Testing six moments of two qubits

X, Y, Z are Pauli matrices. Does any state have these means?
  (a) ⟨X₁⟩ = −0.8, ⟨X₂⟩ = 0.8, ⟨Z₁⟩ = 0, ⟨X₁Z₂⟩ = 0, ⟨Y₁Y₂⟩ = −0.6, ⟨Z₁Z₂⟩ = −0.6
  (b) ⟨X₁⟩ = 0, ⟨X₂⟩ = 0, ⟨Z₁⟩ = 0.2, ⟨X₁Z₂⟩ = 0.8, ⟨Y₁Y₂⟩ = −0.8, ⟨Z₁Z₂⟩ = −0.6
  (c) ⟨X₁⟩ = 1, ⟨X₂⟩ = 0.5, ⟨Z₁⟩ = 0, ⟨X₁Z₂⟩ = −0.8, ⟨Y₁Y₂⟩ = 0, ⟨Z₁Z₂⟩ = −0.2
  (d) ⟨X₁⟩ = −0.6, ⟨X₂⟩ = −0.8, ⟨Z₁⟩ = 0, ⟨X₁Z₂⟩ = 0, ⟨Y₁Y₂⟩ = 0.6, ⟨Z₁Z₂⟩ = −0.6

(a) For A = x₁ + x₂·Z₁ + x₃·iY₁ + x₄·X₁Z₂ + x₅·iX₁Y₂ with real x, every state has ⟨A†A⟩ = xᵀMx ≥ 0. Here Mᵢⱼ is the real part of ⟨Oᵢ†Oⱼ⟩, for the operators O in A:
  M₁₁ = 1; M₁₂ = ⟨Z₁⟩; M₁₃ = 0; M₁₄ = ⟨X₁Z₂⟩; M₁₅ = 0
  M₂₂ = 1; M₂₃ = ⟨X₁⟩; M₂₄ = 0; M₂₅ = −⟨Y₁Y₂⟩
  M₃₃ = 1; M₃₄ = −⟨Z₁Z₂⟩; M₃₅ = 0
  M₄₄ = 1; M₄₅ = ⟨X₂⟩
  M₅₅ = 1
With the given numbers, M = [[1, 0, 0, 0, 0], [0, 1, −0.8, 0, 0.6], [0, −0.8, 1, 0.6, 0], [0, 0, 0.6, 1, 0.8], [0, 0.6, 0, 0.8, 1]]. No principal 2 × 2 minor is negative. Completing squares,
  5xᵀMx = 5x₁² + (1/5)(5x₂ − 4x₃ + 3x₅)² + (1/5)(3x₃ + 5x₄ + 4x₅)².

No square has a negative coefficient, which proves nothing by itself. But the means are those of |↑↑⟩ + 2|↑↓⟩ − 2|↓↑⟩ − |↓↓⟩ (with Z = 1 on ↑), of squared norm 10.

(b) With the given numbers, M = [[1, 0.2, 0, 0.8, 0], [0.2, 1, 0, 0, 0.8], [0, 0, 1, 0.6, 0], [0.8, 0, 0.6, 1, 0], [0, 0.8, 0, 0, 1]]. Completing squares,
  5xᵀMx = (1/5)(5x₃ + 3x₄)² + (1/5)(5x₁ + 4x₄)² + (1/5)(4x₂ + 5x₅)² + (1/45)(5x₁ + 9x₂)² − (5/9)x₁².

The squared forms are independent, so a negative coefficient makes xᵀMx negative for some x, and no state has these means. For example, A = 2 − Z₁ + iY₁ − 2X₁Z₂ + iX₁Y₂ demands 11 − 4⟨Z₁⟩ − 8⟨X₁Z₂⟩ − 2⟨X₁⟩ + 2⟨Y₁Y₂⟩ + 4⟨Z₁Z₂⟩ − 4⟨X₂⟩ ≥ 0, but 11 − 4·0.2 − 8·0.8 + 2·(−0.8) + 4·(−0.6) = −0.2.

(c) With the given numbers, M = [[1, 0, 0, −0.8, 0], [0, 1, 1, 0, 0], [0, 1, 1, 0.2, 0], [−0.8, 0, 0.2, 1, 0.5], [0, 0, 0, 0.5, 1]]. Completing squares,
  10xᵀMx = 10(x₂ + x₃)² + (5/2)(x₄ + 2x₅)² + (2/5)(5x₁ − 4x₄)² + (1/110)(20x₃ + 11x₄)² − (40/11)x₃².

No state has these means: A = 1 + 2Z₁ − 2iY₁ + 2X₁Z₂ − iX₁Y₂ demands 14 + 4⟨Z₁⟩ + 4⟨X₁Z₂⟩ − 8⟨X₁⟩ + 4⟨Y₁Y₂⟩ + 8⟨Z₁Z₂⟩ − 4⟨X₂⟩ ≥ 0, but 14 + 4·(−0.8) − 8 + 8·(−0.2) − 4·0.5 = −0.8.

(d) With the given numbers, M = [[1, 0, 0, 0, 0], [0, 1, −0.6, 0, −0.6], [0, −0.6, 1, 0.6, 0], [0, 0, 0.6, 1, −0.8], [0, −0.6, 0, −0.8, 1]]. Completing squares,
  5xᵀMx = 5x₁² + (1/5)(5x₂ − 3x₃ − 3x₅)² + (1/5)(3x₃ + 5x₄ − 4x₅)² + (1/35)(7x₃ + 3x₅)² − (9/35)x₅².

No state has these means: A = Z₁ − iY₁ + 3X₁Z₂ + 3iX₁Y₂ demands 20 − 2⟨X₁⟩ − 6⟨Y₁Y₂⟩ + 6⟨Z₁Z₂⟩ + 18⟨X₂⟩ ≥ 0, but 20 − 2·(−0.6) − 6·0.6 + 6·(−0.6) + 18·(−0.8) = −0.4.